A strict-correlation bound on the ground state of two electrons hopping on 6 sites of a square lattice

A finite lattice model has two spin-polarized electrons, at most one per site. The sites are A (1,0), B (0,1), C (1,1), D (2,1), E (1,2), F (2,2):

    A
  B C D
    E F

The Coulomb pair energy 60/r is rounded to w = 60, 42, 30, 27 at squared distances r² = 1, 2, 4, 5. An attraction −w to each of B and D (−90 on the site itself) gives the rounded site energies v = A −84, B −120, C −120, D −120, E −84, F −87. With n_i counting the particles on site i, the Hamiltonian is Ĥ = T + Σ v_i n_i + W, where W is the total repulsion and T hops with amplitude −t = −20 along the bonds AC, BC, CD, CE, DF, EF. E₀ is its lowest eigenvalue.

Bounds are rounded outwards (lower ones down, upper ones up). Gaps come from the printed numbers.

The pair energies are
   B  C  D  E  F
A 42 60 42 30 27
B    60 30 42 27
C       60 60 42
D          42 60
E             60

Upper bounds. Without hopping, the best configuration (list of occupied sites) is BD, with repulsion 30 and site energy −240, so E₀ ≤ −210. A trial vector from diagonalizing 15 states gives E₀ ≤ −241.12, with ⟨n⟩ = A 0.03, B 0.75, C 0.32, D 0.63, E 0.06, F 0.22 (rounding makes them total 2.01). Gaps are relative to the 31.12 that hopping gains.

Lower bounds. For any potential u, Ĥ = (T + Σ (v_i + u_i) n_i) + (W − Σ u_i n_i). The first part describes free fermions, and is at least the sum of its lowest filled levels, which are rounded down here. The second is classical, and is at least its minimum over the 15 configurations.
1. Take u = 0. The filled levels sum to −157.26 − 125.67 = −282.93. The classical minimum is 27, at AF (tied with BF). So E₀ ≥ −255.93 (gap 48%).
2. Take u = −v, which leaves bare hopping. The filled levels sum to −45.77 − 17.49 = −63.26. The classical minimum is 30 − 240 = −210, at BD. So E₀ ≥ −273.26 (gap 103%).
3. Take the mean field of the trial occupations, Σ_{j≠i} w_ij ⟨n_j⟩, rounded and shifted: u = (37, 0, 49, 11, 43, 28). The filled levels sum to −133.57 − 118.24 = −251.81. The classical minimum is 30 − 80 = −50, at AE. So E₀ ≥ −301.81 (gap 195%).
4. Maximize over u, which is Kohn–Sham theory with the strictly correlated functional, and round: u = (11, 18, 41, 11, 18, 0). The filled levels sum to −135.12 − 110.56 = −245.68. The classical minimum is 30 − 29 = 1, at AE (tied with BC, BD, CE and CF). So E₀ ≥ −244.68 (gap 11%).

Before u is rounded, mixtures of the free ground states and of the classical minima share one density, A 0.05, B 0.66, C 0.34, D 0.60, E 0.06, F 0.27 (uncertified; rounding makes them total 1.98). The determinant of the filled levels is itself a trial state, with energy at most −240.4. The gap of 3.56 has two sources: the trial vector lies 0.53 above step 4's sum of levels and 3.03 above its classical minimum. Eight of the vector's likeliest configurations are
configuration | repulsion W | Σu | W − Σu above its minimum | probability
BD | 30 | 29 | 0 | 0.465
CD | 60 | 52 | 7 | 0.141
BF | 27 | 18 | 8 | 0.140
BC | 60 | 59 | 0 | 0.097
CF | 42 | 41 | 0 | 0.072
BE | 42 | 36 | 5 | 0.038
AD | 42 | 22 | 19 | 0.015
AF | 27 | 11 | 15 | 0.0077

Changing the hopping, with u optimized anew and each gap relative to that hopping's gain:
t | E₀ ≥, with u = 0 | E₀ ≥, best u | E₀ ≤ | gap
1 | −214.5 | −210.1221 | −210.0999 | 22%
3 | −217.7 | −211.088 | −210.894 | 22%
10 | −231.5 | −220.91 | −219.28 | 18%
20 | −256.0 | −244.68 | −241.12 | 11%
30 | −283.6 | −272.70 | −268.01 | 8.1%
100 | −497.9 | −488.28 | −481.83 | 2.4%